A two-dimensional donor with Rashba and Dresselhaus couplings, in an in-plane Zeeman field

In effective atomic units, H = ½p² + 2σ_xp_y − σ_yp_x − ½σ_x − 1/r, with Pauli matrices σ. The Rashba and Dresselhaus constants are 1.5 and 0.5, with x along [110]. Enclose E, the second level with even parity under x → −x combined with σ_x, in the 2D continuum.

Bounds are rounded outwards (lower ones down, upper ones up). Gaps and percentages come from the printed numbers.

Without the attraction, H₀ has the lowest band ½p² − √((2p_y − 0.5)² + p_x²). At its minimum the spin lies along the field, and the energy is E₀ = −2²/2 − 0.5 = −2.5. Below, a label (m, spin) stands for its normalized projection on the mirror sector, so that m = 0 with ↑ has the spinor (|↑⟩ + |↓⟩)/√2.

Giving 0.125p² to the attraction puts its second level in this sector, n = 3/2, at −(2/9)/0.25. Then the band of H₀ − 0.125p² starts at −2²/1.5 − 0.5 = −19/6. Together, E ≥ −4.0556.

To prove E ≥ ε, show that H − ε has at most one negative eigenvalue. For a share t of the kinetic energy, write H − ε = [t(p² + λ²)/2 − 1/r] + W. The bracket is diagonal in the Sturmians, which are Coulomb functions with the common exponent λ and ⟨1/r⟩ = 1. Its entries are tλn − 1, with n = radial nodes + |m| + ½, so only the first few are negative. If W ≥ 0, then W ≥ WP(PWP)⁻¹PW for any projector P (Aronszajn), and with P on a few Sturmians that leaves a finite matrix.

Now P takes all Sturmians with n ≤ N. The upper bound is Rayleigh–Ritz's in the same shells, with its own λ, and both are checked in interval arithmetic.
N | functions | λ | t | lower | upper | gap/binding | seconds, given λ
3/2 | 4 | 2.6 | 0.18 | −3.55 | −0.7 | 11 | 0.01
5/2 | 9 | 2.6 | 0.14 | −3.30 | −1.6 | 6.6 | 0.01
9/2 | 25 | 2 | 0.12 | −3.02 | −2.37 | 2.5 | 0.01
13/2 | 49 | 2 | 0.089 | −2.89 | −2.60 | 1.1 | 0.01
19/2 | 100 | 2 | 0.069 | −2.792 | −2.718 | 0.29 | 0.02
27/2 | 196 | 2 | 0.063 | −2.7618 | −2.7510 | 0.042 | 0.05
39/2 | 400 | 2 | 0.062 | −2.75645 | −2.75604 | 0.0016 | 0.2
49/2 | 625 | 2 | 0.062 | −2.756263 | −2.756241 | 8.6e-5 | 0.5
The binding energy obeys 0.256241 ≤ E₀ − E ≤ 0.256263, and relative gaps use its lower end. The earlier lower bound falls short of the best upper one by 507% (shared kinetic energy).

Keeping only the lowest angular momenta, at N = 27/2 and the same λ, with t searched afresh:
max abs(m) | its weight in ψ at N = 49/2 (uncertified) | lower | upper
0 | 0.0737 | −4.3 | −0.7
1 | 0.1070 | −3.51 | −2.07
2 | 0.1395 | −3.21 | −2.46
3 | 0.1605 | −3.02 | −2.60
4 | 0.1521 | −2.91 | −2.670

The best Ritz function's moments (uncertified) are ⟨1/r⟩ ≈ 0.520, ⟨r⟩ ≈ 2.97, ⟨σ_xp_y⟩ ≈ −1.96, ⟨σ_yp_x⟩ ≈ 0.0855 and ⟨σ_x⟩ ≈ 0.982.

Other levels, bounded the same way:
sector | level | lower | upper | level − E ≥ | ≤
odd mirror parity | 1 | −3.74848 | −3.74847 | −0.99224 | −0.99220
even mirror parity | 1 | −4.67736 | −4.67735 | −1.92112 | −1.92108

Varying a factor on the coupling:
factor | E₀ | binding at least | at most
0.3 | −0.68 | 0.23180 | 0.23181
0.7 | −1.48 | 0.25068 | 0.25070
1 | −2.5 | 0.25624 | 0.25627
1.4 | −4.42 | 0.2539 | 0.2638